Spectral gap of a quantum graph with 14 vertices and 15 wires

The wires are BC, BF, DE, GH, GM, HN of length 1; AB, AD, AI, CH, CJ, DK, EF, EG, FL of length 2. The Hamiltonian is −d²/dx², with ψ continuous and outgoing slopes that add up to zero at each vertex, so λ₁ = 0. Bound the gap λ₂. Does an extra wire raise it or lower it?

Bounds are rounded outwards (lower ones down, upper ones up). Percentages and ratios come from the printed bounds.

Cutting AI, CJ, DK, FL, GM or HN disconnects the graph, so rearrangement compares it only with an interval of the same length 24 (Nicaise): λ₂ ≥ π²/576 ≥ 0.0171.

From above, take ψ linear on each wire, with A = 8, B = −1, C = −6, D = 6, E = 2, F = 0, G = −7, H = −9, I = 11, J = −8, K = 9, L = 0, M = −8, N = −10.

wire | ℓ | ∫ψ′² | ∫ψ | ∫ψ²
AB | 2 | 81/2 | 7 | 38
AD | 2 | 2 | 14 | 296/3
AI | 2 | 9/2 | 19 | 182
BC | 1 | 25 | −7/2 | 43/3
BF | 1 | 1 | −1/2 | 1/3
CH | 2 | 9/2 | −15 | 114
CJ | 2 | 2 | −14 | 296/3
DE | 1 | 16 | 4 | 52/3
DK | 2 | 9/2 | 15 | 114
EF | 2 | 2 | 2 | 8/3
EG | 2 | 81/2 | −5 | 26
FL | 2 | 0 | 0 | 0
GH | 1 | 4 | −8 | 193/3
GM | 1 | 1 | −15/2 | 169/3
HN | 1 | 1 | −19/2 | 271/3
all | 24 | 297/2 | −2 | 917

With its mean removed, λ₂ ≤ (297/2)/(917 − (−2)²/24) = 891/5501 ≤ 0.1620.

On all such functions, ∫ψ′² − 0.15∫ψ² has the diagonal (1.2, 2.3, 1.75, 1.75, 1.75, 1.75, 2.3, 2.3, 0.4, 0.4, 0.4, 0.4, 0.95, 0.95) and the off-diagonals −1.025 for ℓ = 1 and −0.55 for ℓ = 2. Of its pivots 1.20, 2.05, 1.24, 1.45, 1.03, 0.558, 1.77, 1.10, −0.491, 0.276, 0.297, 0.238, 0.365, 0.087, one is negative, so these functions' gap exceeds 0.15. The rest of a general ψ vanishes at the vertices, adds its energy without a cross term, and costs at least π²/4. By Cauchy–Schwarz, 1/λ₂ ≤ 1/0.15 + 4/π², so λ₂ ≥ 0.1414. Dividing the wires into equal elements, the same two arguments give:

length | nodes | lower | upper | width/upper | time
1 | 23 | 0.1534 | 0.1559 | 1.6% | 2 ms
1/2 | 47 | 0.15375 | 0.15436 | 0.40% | 3 ms
1/4 | 95 | 0.15383 | 0.15399 | 0.10% | 8 ms
1/8 | 191 | 0.153855 | 0.153893 | 0.025% | 30 ms

On a wire of length ℓ, a solution of energy k² is fixed by its end values, which allows an exact count. The number of levels below k² is Σ⌊kℓ/π⌋ plus the number of negative Gaussian pivots of the vertex matrix with diagonal Σ cot kℓ and off-diagonals −1/sin kℓ.

Here every kℓ is below π, so only the pivots count.

k | pivots, A to N | count
0.39225 | 3.01, 5.17, 3.10, 3.63, 2.54, 1.24, 4.27, 2.33, −2.23, 0.596, 0.656, 0.531, 0.886, 5.0×10⁻⁵ | 1
0.39226 | 3.01, 5.17, 3.10, 3.63, 2.54, 1.24, 4.27, 2.33, −2.24, 0.596, 0.656, 0.531, 0.886, −0.00016 | 2

The count alone gives 0.1538600 ≤ λ₂ ≤ 0.1538680, and its lower bound is 9.0 times the first one.

An extra wire adds both a connection and some length. The same count is repeated for four of the 91 pairs of vertices, starting where the trial ψ differs most.

added | ℓ | trial ψ at its vertices | new λ₂ ≥ | new λ₂ ≤ | change of midpoint
IN | 1 | 11, −10 | 0.20140 | 0.20142 | +31%
IN | 3 | 11, −10 | 0.18326 | 0.18327 | +19%
IN | 8 | 11, −10 | 0.088379 | 0.088380 | −43%
EH | 1 | 2, −9 | 0.18729 | 0.18730 | +22%
EH | 3 | 2, −9 | 0.16505 | 0.16506 | +7.3%
EH | 8 | 2, −9 | 0.11349 | 0.11350 | −26%
BM | 1 | −1, −8 | 0.15970 | 0.15971 | +3.8%
BM | 3 | −1, −8 | 0.15298 | 0.15299 | −0.57%
BM | 8 | −1, −8 | 0.10909 | 0.10910 | −29%
JN | 1 | −8, −10 | 0.14120 | 0.14121 | −8.2%
JN | 3 | −8, −10 | 0.11641 | 0.11642 | −24%
JN | 8 | −8, −10 | 0.069386 | 0.069388 | −55%

Among these, the largest rise is 31%, for IN of length 1, and the largest fall is 55%, for JN of length 8.